Tsirelson's bound for a Bell operator with 4 + 4 observables

Hermitian operators Aᵢ on one system and Bⱼ on another all square to 1. Let E₀ be the least mean of H over all such operators and all states. Does the bound for numbers ±1 still hold?
  (a) H = A₁(2B₁ + 2B₂ + 2B₃ + B₄) + A₂(2B₁ − 2B₂ + 2B₄) + A₃(2B₁ + 2B₃) + A₄(2B₂ + B₃)
  (b) H = A₁(B₁ + B₂ + B₃ + B₄) + A₂(B₁ + B₂ + B₄) + A₃(B₁ + B₃) + A₄(B₂ − B₃)
  (c) H = A₁(B₁ + B₂ + B₃ + B₄) + A₂(B₁ + 2B₂ − 2B₄) + A₃(2B₁ − 2B₃) + A₄(2B₂ + 2B₃)
  (d) H = A₁(B₁ + B₂ + B₃ + B₄) + A₂(B₁ + B₂ + B₄) + A₃(B₁ − B₃) + A₄(B₂ + B₃)

Bounds are rounded outwards (lower ones down, upper ones up). Percentages come from the rounded numbers as printed.

(a) Write H = Σ AᵢCᵢ. With numbers ±1, the best A's give −Σ|Cᵢ|, and B₁ = 1 loses nothing. The signs of the B's give Σ|Cᵢ| = 16 for ++++, 14 for +++−, 6 for ++−+, 4 for ++−−, 14 for +−++, 8 for +−+−, 10 for +−−+, 8 for +−−−. So classically H ≥ −16.

For operators, with braces for anticommutators,
  C₁² = 13 + 4{B₁, B₂} + 4{B₁, B₃} + 2{B₁, B₄} + 4{B₂, B₃} + 2{B₂, B₄} + 2{B₃, B₄}
  C₂² = 12 − 4{B₁, B₂} + 4{B₁, B₄} − 4{B₂, B₄}
  C₃² = 8 + 4{B₁, B₃}
  C₄² = 5 + 2{B₂, B₃}
Weights are chosen roughly in proportion to 1/√⟨Cᵢ²⟩ at a numerical minimum of ⟨H⟩. The anticommutators cancel or fit into squares: W = 2C₁² + 3C₂² + 3C₃² + 4C₄² = 106 − 4{B₁, B₂} + 20{B₁, B₃} + 16{B₁, B₄} + 16{B₂, B₃} − 8{B₂, B₄} + 4{B₃, B₄} = 198 − [(2/5)(2B₁ + 5B₂ − 8B₃ + 4B₄)² + (1/10)(−17B₁ + 8B₃ + 11B₄)² + (1/2)(B₁ − B₄)²] ≤ 198. As ⟨AᵢCᵢ⟩² ≤ ⟨Cᵢ²⟩, Cauchy–Schwarz gives ⟨H⟩² ≤ (1/2 + 1/3 + 1/3 + 1/4)·198 = 561/2, and E₀ ≥ −√1122/2 ≥ −16.7482.

In a singlet, spin components along unit vectors a and b have the mean product −a·b, so an Aᵢ along Cᵢ gives minus its length. With Pauli matrices Z and X, take B₁ = Z, B₂ = (5/13)Z + (12/13)X, B₃ = (12/13)Z + (5/13)X, B₄ = (12/13)Z − (5/13)X. Then
  C₁ = (72/13)Z + (29/13)X, of length 5√241/13
  C₂ = (40/13)Z − (34/13)X, of length 2√689/13
  C₃ = (50/13)Z + (10/13)X, of length 10√26/13
  C₄ = (22/13)Z + (29/13)X, of length 5√53/13
and ⟨H⟩ ≤ −16.7314, which breaks the classical bound.

Hence −16.7482 ≤ E₀ ≤ −16.7314, a gap of 2.3% of the trial state's violation of the classical bound (16.7314 − 16 = 0.7314).

(b) The signs of the B's give Σ|Cᵢ| = 9 for ++++, 5 for +++−, 7 for ++−+, 3 for ++−−, 7 for +−++, 5 for +−+−, 1 for +−−+, 3 for +−−−. So classically H ≥ −9.

For operators,
  C₁² = 4 + {B₁, B₂} + {B₁, B₃} + {B₁, B₄} + {B₂, B₃} + {B₂, B₄} + {B₃, B₄}
  C₂² = 3 + {B₁, B₂} + {B₁, B₄} + {B₂, B₄}
  C₃² = 2 + {B₁, B₃}
  C₄² = 2 − {B₂, B₃}
Then W = 2C₁² + 2C₂² + 3C₃² + 6C₄² = 32 + 4{B₁, B₂} + 5{B₁, B₃} + 4{B₁, B₄} − 4{B₂, B₃} + 4{B₂, B₄} + 2{B₃, B₄} = 63 − [(1/4)(−5B₁ + 4B₂ + 4B₃ − 2B₄)² + (B₁ + B₂ − 2B₄)² + (1/20)(−9B₁ + 10B₄)² + (7/10)B₁²] ≤ 63. So ⟨H⟩² ≤ (1/2 + 1/2 + 1/3 + 1/6)·63 = 189/2, and E₀ ≥ −3√42/2 ≥ −9.7212.

Take B₁ = Z, B₂ = (4/5)Z + (3/5)X, B₃ = (4/5)Z − (3/5)X, B₄ = Z. Then
  C₁ = (18/5)Z, of length 18/5
  C₂ = (14/5)Z + (3/5)X, of length √205/5
  C₃ = (9/5)Z − (3/5)X, of length 3√10/5
  C₄ = (6/5)X, of length 6/5
and ⟨H⟩ ≤ −9.5609, which breaks the classical bound.

Hence −9.7212 ≤ E₀ ≤ −9.5609, a gap of 29% of the trial state's violation of the classical bound (9.5609 − 9 = 0.5609).

(c) The signs of the B's give Σ|Cᵢ| = 9 for ++++, 11 for +++−, 7 for ++−+, 9 for ++−−, 5 for +−++, 1 for +−+−, 11 for +−−+, 11 for +−−−. So classically H ≥ −11.

For operators,
  C₁² = 4 + {B₁, B₂} + {B₁, B₃} + {B₁, B₄} + {B₂, B₃} + {B₂, B₄} + {B₃, B₄}
  C₂² = 9 + 2{B₁, B₂} − 2{B₁, B₄} − 4{B₂, B₄}
  C₃² = 8 − 4{B₁, B₃}
  C₄² = 8 + 4{B₂, B₃}
Then W = 4C₁² + 2C₂² + 3C₃² + 2C₄² = 74 + 8{B₁, B₂} − 8{B₁, B₃} + 12{B₂, B₃} − 4{B₂, B₄} + 4{B₃, B₄} = 110 − [8(B₁ − B₂ + B₃)² + 4(B₂ − B₃ + B₄)²] ≤ 110. So ⟨H⟩² ≤ (1/4 + 1/2 + 1/3 + 1/2)·110 = 1045/6, and E₀ ≥ −13.1973.

Take B₁ = Z, B₂ = (1/2)Z + (√3/2)X, B₃ = −(1/2)Z + (√3/2)X, B₄ = −Z. Then
  C₁ = √3 X, of length √3
  C₂ = 4Z + √3 X, of length √19
  C₃ = 3Z − √3 X, of length 2√3
  C₄ = 2√3 X, of length 2√3
and ⟨H⟩ = −5√3 − √19 ≤ −13.0191, which breaks the classical bound.

Hence −13.1973 ≤ E₀ ≤ −13.0191, a gap of 8.8% of the trial state's violation of the classical bound (13.0191 − 11 = 2.0191).

(d) The signs of the B's give Σ|Cᵢ| = 9 for ++++, 5 for +++−, 7 for ++−+, 3 for ++−−, 3 for +−++, 1 for +−+−, 5 for +−−+, 7 for +−−−. So classically H ≥ −9.

For operators,
  C₁² = 4 + {B₁, B₂} + {B₁, B₃} + {B₁, B₄} + {B₂, B₃} + {B₂, B₄} + {B₃, B₄}
  C₂² = 3 + {B₁, B₂} + {B₁, B₄} + {B₂, B₄}
  C₃² = 2 − {B₁, B₃}
  C₄² = 2 + {B₂, B₃}
Then W = 2C₁² + 2C₂² + 6C₃² + 3C₄² = 32 + 4{B₁, B₂} − 4{B₁, B₃} + 4{B₁, B₄} + 5{B₂, B₃} + 4{B₂, B₄} + 2{B₃, B₄} = 63 − [(1/4)(4B₁ − 5B₂ + 4B₃ − 2B₄)² + (B₁ + B₂ − 2B₄)² + (1/20)(−9B₂ + 10B₄)² + (7/10)B₂²] ≤ 63. So ⟨H⟩² ≤ (1/2 + 1/2 + 1/6 + 1/3)·63 = 189/2, and E₀ ≥ −3√42/2 ≥ −9.7212.

Take B₁ = Z, B₂ = (4/5)Z + (3/5)X, B₃ = (5/13)Z + (12/13)X, B₄ = (12/13)Z + (5/13)X. Then
  C₁ = (202/65)Z + (124/65)X, of length 106√5/65
  C₂ = (177/65)Z + (64/65)X, of length √1417/13
  C₃ = (8/13)Z − (12/13)X, of length 4√13/13
  C₄ = (77/65)Z + (99/65)X, of length 11√130/65
and ⟨H⟩ ≤ −9.5810, which breaks the classical bound.

Hence −9.7212 ≤ E₀ ≤ −9.5810, a gap of 24% of the trial state's violation of the classical bound (9.581 − 9 = 0.581).